Extended Bose–Hubbard model on the zigzag chain at filling 1/3

Each site of the infinite zigzag chain (short bonds join i to i + 1, and long bonds i to i + 2) holds any number of bosons, n = b†b. A site has 2 short bonds and 2 long bonds.
H = −Σ_short K_ij − ¼ Σ_long K_ij + 6 Σ_short n_i n_j + (3/2) Σ_long n_i n_j + Σ u_i, with K_ij = b_i†b_j + h.c. and u = 8n(n − 1).
Bound e, the lowest energy per site at mean density ⟨n⟩ = 1/3.

Bounds and percentage ranges are rounded outwards (lower ends down, upper ends up). Gaps and other percentages come from the printed numbers.

Anderson's bound writes H as a sum of overlapping cluster Hamiltonians h, each at least its lowest level. A chemical potential handles the density: replacing u by v = u + 2.5n shifts e by 5/6. Each h conserves N = Σ n, so small N can be diagonalized (levels at or near the minimum are rounded down, to certified floors). For the tail of large N, h is bounded by a sum of one-site floors, since ±K_ij ≤ n_i + n_j, and n_i n_j ≥ 0.
A short bond has h = −K₁₂ + 6n₁n₂ + 0.4(v₁ + v₂). On |1, 1⟩, |2, 0⟩ (symmetrized) it is [8, −2; −2, 8.4]. For N = 0…2 the lowest levels are 0, −0.0001, 6.19. For whole n the floor is 3.2n² − 3.2n ≥ 0 on each end, so h ≥ 0 for all N.
A long bond has 1/4 times the h of a short bond.
So e ≥ −5/6 − 0.0001 − 0.0001 ≥ −0.834.

For the star of bonds around a site, let h be 0.4u + 0.02n at the centre, plus the mean of 0.24u − 0.31n − K + 6n n_centre over its 2 short neighbours, plus the mean of 0.36u − 0.37n − 0.25K + 1.5n n_centre over its 2 long neighbours. For N = 0…6 the lowest levels are 0, −0.8027, −0.759, −0.801, −0.798, 0.875, 2.727. For whole n the floor is 3.2n² − 4.43n ≥ 2n − 3.23 on the centre, 0.96n² − 1.615n ≥ 2n − 3.39 on each of 2 tips and 1.44n² − 1.75n ≥ 2n − 2.31 on each of 2 tips, so h ≥ 2N − 14.63, which is at least −0.63 from N = 7 on. The stars add up to H with u replaced by u − 0.66n, so e ≥ 0.22 − 0.8027 ≥ −0.583.

Trial states bound e from above. The best Gutzwiller product of one-site states that was found has n = 1 on 1 of 3 sites, and n = 0 on 2 of 3 sites. On-site energy 0, neighbours' interaction 0 and hopping 0 give, allowing 0.001 for rounding errors, e ≤ 0.001. Products of clusters of 2 sites, holding 1/2 of the short bonds, give −0.151. Matrix-product states of bond dimension 2, 4, 8 and 12 give −0.341, −0.388, −0.395 and −0.395.

In the table, a cluster's bonds first have equal weights within a class, each with its share of its ends. Then each u, n, K_ij and n_i n_j gets its own weight. The chemical potential is optimized for every entry. Sectors up to the listed N (lower for a row's smaller clusters) are certified one by one, on symmetric states, which hold the lowest level by Perron–Frobenius. A double star is a bond and every bond that touches it. A star's rim is the bonds among its tips. 'With all neighbours' adds every adjacent site, and all bonds among them. An asterisk means that the tail's floor is reached, so a higher N could do better. Gaps from the reweighted bounds to −0.395 are relative to T = 0.601, the size of the hopping energy in the matrix-product state.
clusters | sites | N ≤ | states in the largest sector | e ≥ (equal) | e ≥ (reweighted) | gap | seconds
bonds | 2, 2 | 24 | 13 | −0.834 | −0.834 | 73% | 0.2
triangles | 3 | 4 | 9 | −0.834 | −0.834 | 73% | 0.06
two triangles on one bond | 4 | 5 | 28 | −0.528 | −0.513 | 20% | 0.1
stars | 5 | 7 | 120 | −0.727 | −0.583 | 31% | 0.3
stars with their rims | 5 | 7 | 170 | −0.537 | −0.476 | 13% | 0.4
6 consecutive sites | 6 | 8 | 651 | −0.564 | −0.476* | 13% | 1
double stars | 6, 7 | 12 | 9324 | −0.563 | −0.466 | 12% | 9
triangles with all neighbours | 7 | 10 | 4032 | −0.478 | −0.440* | 7.5% | 4
bonds with all neighbours | 6, 7 | 10 | 4032 | −0.517 | −0.440* | 7.5% | 5
8 consecutive sites | 8 | 13 | 38760 | −0.482 | −0.430 | 5.8% | 37
9 consecutive sites | 9 | 15 | 245322 | −0.499 | −0.436* | 6.8% | 640
10 consecutive sites | 10 | 13 | 248710 | −0.458 | −0.420* | 4.2% | 440

For the 10 consecutive sites, leaving the weights of n, of u or of the bonds unoptimized gives −0.423, −0.421 or −0.443. With all weights free, also making equivalent sites agree on every P(n) up to n = 4 adds nothing visible. Thus −0.420 ≤ e ≤ −0.395, and the Gutzwiller bound is too high by 65% to 71% of T.

With the hopping scaled by s, using reweighted triangles with all neighbours:
s | e ≥ | Gutzwiller e ≤ | its largest |⟨b⟩|
1/4 | −0.039 | 0.001 | 0
1/2 | −0.148 | 0.001 | 0
3/4 | −0.287 | 0.001 | 0
5/4 | −0.602 | 0.001 | 0
3/2 | −0.770 | −0.113 | 0.53
2 | −1.122 | −0.467 | 0.54
As e is concave in s, the true hopping energy at s = 1 is at least (−1.122 + 0.395)/1 = −0.727 and at most (−0.395 + 0.148)/0.5 = −0.494.